The ground-state spin of Cr₈Mn as a ring of 9

Sites 1…8 are Cr³⁺ (s = 3/2); site 9 is Mn²⁺ (s = 5/2). H = Σ J Sᵢ·Sⱼ over 9 bonds (model values, cm⁻¹):
J = 12 on 1–2, 2–3, 3–4, 4–5, 5–6, 6–7, 7–8
J = 10 on 1–9, 8–9
Without diagonalizing, which total spin from 1/2 to 29/2 has the least energy E(S)? M is the total Sᶻ.

Bounds are rounded outwards (lower ones down, upper ones up) unless marked “about”. Differences and the percentage come from the printed bounds.

Lieb–Mattis fails on the loop 1–2–3–4–5–6–7–8–9–1, with its 9 antiferromagnetic bonds. A best collinear state turns 2, 4, 6, 9 down and frustrates 7–8, for an energy −264 + 2×27 = −210 and |M| = 1/2. Others tie with it at |M| = 5/2.

S(A) sums the spins on the sites A, and a ⊗ b → c gives the sizes of two spins and of their sum. In a coupled state Sᵢ acts as gᵢS(A) (projection theorem), with g = 1 at first. Joining A to B adds the energy K times the product S(A)·S(B), where K = Σ J gᵢgⱼ over the bonds between them:
  Align S(5,7) to 3: g = 1/2.
  S₈ with S₉, 3/2 ⊗ 5/2 → 1: product (2 − 3.75 − 8.75)/2 = −5.25, K = 10, energy −52.5; g scales by (3.75 − 5.25)/2 = −3/4 and 7/4.
  S₁ with S(8,9), 3/2 ⊗ 1 → 1/2: product (0.75 − 3.75 − 2)/2 = −2.5, K = 10×(7/4) = 17.5, energy −43.75; g scales by (3.75 − 2.5)/0.75 = 5/3 and −2/3.
  S(1,8,9) with S₂, 1/2 ⊗ 3/2 → 1: product (2 − 0.75 − 3.75)/2 = −1.25, K = 12×(5/3) = 20, energy −25; g scales by (0.75 − 1.25)/2 = −1/4 and 5/4.
  S(1,2,8,9) with S₄, 1 ⊗ 3/2 → 5/2: product (8.75 − 2 − 3.75)/2 = 1.5, K = 0, energy 0; g scales by (2 + 1.5)/8.75 = 2/5 and 3/5.
  S(1,2,4,8,9) with S₃, 5/2 ⊗ 3/2 → 1: product (2 − 8.75 − 3.75)/2 = −5.25, K = 12×(1/2) + 12×(3/5) = 13.2, energy −69.3; g scales by (8.75 − 5.25)/2 = 7/4 and −3/4.
  S(1,2,3,4,8,9) with S₆, 1 ⊗ 3/2 → 5/2: product (8.75 − 2 − 3.75)/2 = 1.5, K = 0, energy 0; g scales by (2 + 1.5)/8.75 = 2/5 and 3/5.
  S(1,2,3,4,6,8,9) with S(5,7), 5/2 ⊗ 3 → 1/2: product (0.75 − 8.75 − 12)/2 = −10, K = 12×(21/50)×(1/2) + 2×12×(1/2)×(3/5) + 12×(−7/200)×(1/2) = 9.51, energy −95.1.
So min E ≤ −52.5 − 43.75 − 25 − 69.3 − 95.1 = −285.65, with S = 1/2. A matrix-product state certifies E(1/2) ≤ −316.68. Any sector with a lower bound above that is out.

Split H − 36M into solvable pieces, whose minima add up to a lower bound. M′ is a piece's own M:
  12 S₁·S₂ − 12M′ is least at 3/2 ⊗ 3/2 → 0: 12×(−3.75) − 12×0 = −45; likewise S₇·S₈
  5.2 S₁·S₉ − 12M′ is least at 3/2 ⊗ 5/2 → 2: 5.2×(−3.25) − 12×2 = −40.9; likewise S₈·S₉
  12 S₂·S₃ − 24M′ is least at 3/2 ⊗ 3/2 → 1: 12×(−2.75) − 24×1 = −57; likewise S₆·S₇
  12 S₃·S₄ − 12M′ is least at 3/2 ⊗ 3/2 → 0: 12×(−3.75) − 12×0 = −45; likewise S₅·S₆
  12 S₄·S₅ − 24M′ is least at 3/2 ⊗ 3/2 → 1: 12×(−2.75) − 24×1 = −57
  4.8 S₉·S(1,8) − 12M′ is least at 5/2 ⊗ 3 → 3/2: 4.8×(−8.5) − 12×(3/2) = −58.8
Bonds in several pieces get their full J: 5.2 + 4.8 = 10 on 1–9 (and bonds equivalent by symmetry). The pieces' fields total 3×12 = 36 on 1, 8, 9; 24 + 12 = 36 on 2…7. The sum is −2×45 − 2×40.9 − 2×57 − 2×45 − 57 − 58.8 = −491.6, so at M = S, E(S) ≥ −491.6 + 36S. That reaches −316.68 at S ≈ 4.86, and excludes S ≥ 11/2.

A moment bound minimizes ⟨H⟩ requiring only ⟨O†O⟩ ≥ 0 for spin polynomials O of a given degree (at degree 3, scalars and vectors on connected sites), and that S² acts as S(S+1) in the moments used. Optimality adds two facts about a sector's lowest state: ⟨[H, Sᵢ·Sⱼ×Sₖ]⟩ = 0, and ⟨[O, [H, O]]⟩ ≥ 0 for O = Σ c Sᵢ·Sⱼ. Certified bounds on E(S) (costs are for S = 1/2), with a dash where one wasn't run:
S | multiplets | degree 1 (20 moments, <0.1 s) ≥ | degree 2 (366, 0.5 s) ≥ | + optimality (366, 0.9 s) ≥ | + degree 3 (802, 2 s) ≥ | trial ≤
1/2 | 2905 | −403.84 | −319.67 | −319.20 | −317.52 | −316.68
3/2 | 5256 | −399.50 | −317.42 | −316.74 | −315.02 | −313.61
5/2 | 6664 | −387.32 | −306.43 | – | – | –
7/2 | 7000 | −370.23 | −288.99 | – | – | –
9/2 | 6406 | −348.24 | −265.62 | – | – | –
The spins not listed are already excluded.

Degree 1 removes none; degree 2 removes S = 5/2, 7/2 and 9/2; optimality removes none; degree 3 removes S = 3/2. E(1/2) is enclosed to 0.84 cm⁻¹ (0.27% of 316.68). So the ground state has S = 1/2. The lowest level of another spin lies between −315.02 + 316.68 = 1.66 and −313.61 + 317.52 = 3.91 cm⁻¹ higher. In H − hM, no higher spin crosses before h = 1.66 cm⁻¹, about 1.8 T at g = 2 (0.9337 cm⁻¹ per tesla).

Uncertified, symmetrized ⟨Sᵢ·Sⱼ⟩ at S = 1/2 in the last relaxation (trial state in brackets), for one bond of each symmetry class: −2.47 (−2.46) on 1–2, −4.54 (−4.53) on 1–9, −2.97 (−2.97) on 2–3, −2.52 (−2.50) on 3–4, −2.98 (−2.99) on 4–5.